Exact dimer ground states of a spin-(½, ½, 5/2) chain with one dimer and a lone spin per cell

Each cell n ∈ ℤ has spins aₙ, bₙ and cₙ of lengths ½, ½ and 5/2 (ħ = 1), in that order. With Tₙ = aₙ + bₙ,

H = D + λV, D = Σₙ 0.5 Tₙ², V = Σₙ [cₙ·Tₙ₊₁ + aₙ₊₁·Tₙ].

Singlets on these dimers have energy 0. Bracket the range −λ₋ ≤ λ ≤ λ₊ in which no state is lower.

Bounds are rounded outwards (lower ones down, upper ones up), but values after ≈ are rounded to the nearest. Percentages come from the printed bounds.

If C is a spin, or a sum of spins, outside a dimer of total spin T, and has length at most ℓ, then −r T²/2 ≤ C·T ≤ ℓ T²/2, with r = 1 for ℓ = ½ and ℓ + 1 otherwise, the triplet being the worst case. H ≥ 0 as long as each dimer's term in D pays for its terms in λV.

For λ > 0, the terms of V, grouped by dimer, obey (cₙ₋₁ + aₙ₊₁)·Tₙ ≥ −4 Tₙ²/2, so λ₊ ≥ 1/4.

Any state with ⟨λV⟩ < 0 wins once |λ| > ⟨D⟩/|⟨V⟩|. Trial states that gained little or nothing are left out. As a product state that repeats every two cells, couple c₁ with a₂ + b₂ (spin 1) to total spin 3/2, pointing down, so that, for example, ⟨c₁·a₂⟩ = −7/4, ⟨cᶻ₁⟩ = −21/10 and ⟨aᶻ₂⟩ = 3/10; likewise c₂ with a₃ + b₃, pointing up. Per cell this has ⟨D⟩ = 1 and ⟨V⟩ = −92/25, so λ₊ ≤ 25/92 ≈ 0.2717. The best state of a finite run, with singlets and unpolarized lone spins elsewhere, gives λ₊ ≤ 0.2656 on c₁…b₃ (total spin 2) and 0.2606 on c₁…b₄ (3/2). Matrix-product states of bond dimension χ give λ₊ ≤ 0.9651/3.7530 ≤ 0.2572 (χ = 4), 0.8955/3.5124 ≤ 0.255 (χ = 8) and 0.8883/3.4896 ≤ 0.2546 (χ = 16). Sharing each term among its copies in a cluster, equally or optimally, gives these lower bounds on λ₊:

best cluster tried of each length | equal shares | optimized | short of 0.2546 by | time
c₁…a₃ | 0.2499 | 0.2499 | 1.8% | 0.03 s
b₁…a₃ | 0.2499 | 0.2499 | 1.8% | 0.04 s
b₁…b₃ | 0.240 | 0.2499 | 1.8% | 0.07 s
c₁…a₄ | 0.2499 | 0.2521 | 0.98% | 0.8 s
c₁…b₄ | 0.2455 | 0.2523 | 0.90% | 7 s

So 0.2523 ≤ λ₊ ≤ 0.2546. The lower bound comes from the row c₁…b₄, and the upper from the state with χ = 16, by separate certificates that are not printed.

For λ < 0, the terms of −V, grouped by dimer, obey −(cₙ₋₁ + aₙ₊₁)·Tₙ ≥ −3 Tₙ²/2, so λ₋ ≥ 1/3.

As a product state that repeats every cell, point a₁, b₁, c₁ up. Per cell this has ⟨D⟩ = 1 and ⟨V⟩ = 3, so λ₋ ≤ 1/3. So λ₋ = 1/3 exactly.